Random springs in a harmonic simple cubic lattice: the zero-point energy

Atoms of mass 1 on the infinite simple cubic lattice have one displacement x each. A site has 6 neighbours. A bond costs ½K(x_i − x_j)², with K = 1. Independently, with probability 1/5, each bond has its stiffness multiplied by 1/4.
Bound the quantum ground-state energy per atom, e, with ħ = 1.

Bounds and ranges, including those in percent, are rounded outwards (lower ends down, upper ends up). Gaps and other percentages come from the printed bounds.

Let ξ = 1 or 1/4 be the factor on a bond's stiffness, so that ξ_k = ⟨ξᵏ⟩ = 0.85, 13/16, 0.803125, 205/256, 4097/5120. With D the force-constant matrix in mass-weighted coordinates, e = ½ tr √D per atom. This is 1.19376 to 1.19381 if every ξ = 1, and 0.59688 to 0.59691 if every ξ = 1/4. It is jointly concave in the ξ's and, as a trace norm, jointly convex in their square roots. By Jensen's inequality, the uniform crystal with ξ = 0.85 gives e ≤ 1.1007, and that with ξ = 0.81 = ⟨√ξ⟩² gives e ≥ 1.0743. The latter is also the energy of two pure domains, up to rounding.

At most μ₀ = 1 mode per atom can have ω > 0. The moments μ_k = tr Dᵏ per atom are sums over closed walks on the springs. Staying on one has the weight K(1/m_i + 1/m_j), and stepping to another at the same atom ±K/m. Using one bond j times brings a factor ξ_j:
μ₁ = 6ξ₁ = 5.1
μ₂ = 12ξ₂ + 30ξ₁² = 31.425
μ₃ = 24ξ₃ + 180ξ₁ξ₂ + 120ξ₁³ = 217.2825
μ₄ = 48ξ₄ + 480ξ₁ξ₃ + 270ξ₂² + 1500ξ₁²ξ₂ + 384ξ₁⁴ = 1625.3519625
μ₅ = 96ξ₅ + 1200ξ₁ξ₄ + 1500ξ₂ξ₃ + 5100ξ₁²ξ₃ + 5700ξ₁ξ₂² + 8640ξ₁³ξ₂ + 1200ξ₁⁵ ≈ 12873.80

Now 2e sums ω over the modes, and μ_k sums ω²ᵏ. By Hölder's inequality, e ≤ ½√(μ₀μ₁) ≤ 1.1292 and e ≥ ½√(μ₁³/μ₂) ≥ 1.0272. Polynomials that are nonnegative for ω ≥ 0 and have no odd power beyond ω, summed over the modes, do better:
(ω − 2)²(ω − 2.5)²(ω² + 9ω + 25.25) = ω⁶ − 25.5ω⁴ + 383.8125ω² − 911.25ω + 631.25 ≥ 0, so 1822.5e ≤ 631.25μ₀ + 383.8125μ₁ − 25.5μ₂ + μ₃, or e ≤ 1.1000.
ω(ω − 2)²(ω − 3)²(31ω³ + 310ω² + 1111ω + 1500) = 31ω⁸ − 842ω⁶ + 8623ω⁴ − 50004ω² + 54000ω ≥ 0, so 108000e ≥ 50004μ₁ − 8623μ₂ + 842μ₃ − 31μ₄, or e ≥ 1.0797.

Such polynomials with n double roots need the moments up to μ_2n, and the best roots are Gauss nodes. The moments are exact, from an expansion in the fluctuations of ξ with the listed number of terms.
n | μ_2n/μ_(2n−1) | terms | e ≥ | e ≤ | gap/upper bound | seconds from n − 1 to n
2 | 7.48 | 262 | 1.0806 | 1.0988 | 1.7% | 0.002
3 | 8.27 | 3290 | 1.0900 | 1.0956 | 0.51% | 0.008
4 | 8.80 | 39965 | 1.09254 | 1.09482 | 0.21% | 0.08
5 | 9.16 | 477243 | 1.09347 | 1.09457 | 0.10% | 2
In all, 1.09347 ≤ e ≤ 1.09457.

The random mixture lies 1.7% to 1.9% above two pure domains. At other probabilities, with n = 4:
probability | μ₁ | μ₂ | e ≥ | e ≤ | excess over domains
0.1 | 5.55 | 36.54375 | 1.14333 | 1.14546 | 0.8% to 1.1%
0.25 | 4.875 | 28.992 | 1.06637 | 1.06873 | 2.0% to 2.4%
0.5 | 3.75 | 18.09375 | 0.92676 | 0.92956 | 3.5% to 3.9%
0.75 | 2.625 | 9.3046875 | 0.7703 | 0.7735 | 3.2% to 3.7%
0.9 | 1.95 | 5.04375 | 0.66757 | 0.67029 | 1.6% to 2.1%